The best order of 5 unequal parallel dipoles on a ring

5 classical particles move on a circle of radius 1: 2 of kind A (moment q = 1), 2 of kind B (moment q = 2) and 1 of kind C (moment q = 6). A pair at chord distance r adds qq′/r³. Find the order in the ground state, and enclose its energy E₀.

Bounds, including the cost of other orders, are rounded outwards (lower ones down, upper ones up), and the closest rival's energy down and its slack up. Percentages come from the printed bounds.

Clusters first. Each pair is best off diametrically opposite, which gives AA 1 × 0.125, AB 4 × 0.25, AC 2 × 0.75, BB 1 × 0.5, BC 2 × 1.5. So E₀ ≥ 6.125. The sum of a triple's three such pair energies has the minimum (certified as below) AAB 0.943 (×2), AAC 2.255 (×1), ABB 1.503 (×2), ABC 3.503 (×4), BBC 5.142 (×1). Each pair lies in 3 triples, and dividing the total by 3 gives E₀ ≥ 8.76. The 5 clusters of 4, divided by 3, give 11.93.

In a fixed cyclic order a pair's angle θ stays between 0 and 2π, and with r = 2 sin(θ/2) its energy has a second derivative of at least (3/32)qq′. Under shifts δ with Σqδ = 0, the pairs' Taylor terms ½ × (3/32)qq′(δ − δ′)² add up to (9/16)Σqδ², as Σq = 12. So trial angles with net torques G (per radian) bound their whole order by E ≥ E_trial − Σ (4/9)G²/q. Take ABBAC at 0, 62.3, 134.2, 196.6, 278.3 degrees. For each later particle, a row gives the distance, the pair energy and the torque on that particle, each calculated from the angles.
A₁ | 1.035, 1.8062, 4.482 | 1.842, 0.3198, 0.203 | 1.979, 0.129, −0.028 | 1.308, 2.6802, −4.649
B₂ | 1.174, 2.471, 5.111 | 1.843, 0.3195, 0.202 | 1.902, 1.7437, −0.85
B₃ | 1.036, 1.7984, 4.454 | 1.903, 1.7422, 0.847
A₄ | 1.308, 2.6802, 4.649
particle | G | slack
A₁ | −0.008 | 2.8×10⁻⁵
B₂ | 0.019 | 8.0×10⁻⁵
B₃ | 0.013 | 3.8×10⁻⁵
A₄ | −0.021 | 0.00020
C₅ | −0.003 | 6.7×10⁻⁷
The rows' pair energies sum to 4.9352 + 4.5342 + 3.5406 + 2.6802. The minimum for ABBAC is therefore in [15.6898, 15.6903].

trial for ABBAC | lower | upper | gap/E₀
equal spacing | −8 | 17 | 159%
equilibrium rounded to 5° | 13.6 | 15.8 | 14%
equilibrium rounded to 1° | 15.613 | 15.693 | 0.51%
equilibrium rounded to 0.1° | 15.68987 | 15.69022 | 0.0022%
Measured from the final upper bound, the cluster bounds leave 61%, 44% and 24%.

The closest rival, ABABC, taken at 0, 62, 123, 184, 279, has the torques 0.104, −0.04, −0.106, 0.333, −0.291, so it can't go below its energy less its slack, 15.877 − 0.042 = 15.835. Certifying all 4 orders (up to rotation and reflection) at their equilibria, in interval arithmetic, took under 0.01 s.
rank | order | spacings, each to the nearest degree | E, at least
1 | ABBAC | 62, 72, 62, 82, 82 | 15.69020
2 | ABABC | 62, 61, 61, 94, 81 | 15.874
3 | AABBC | 52, 61, 72, 94, 81 | 15.942
4 | AABCB | 51, 61, 94, 94, 61 | 16.150
The first equilibrium's energy is at most 15.69021. So 15.69020 ≤ E₀ ≤ 15.69021, and the ground state is ABBAC. Any inequivalent order costs at least 0.18 more, about 1.1% of E₀.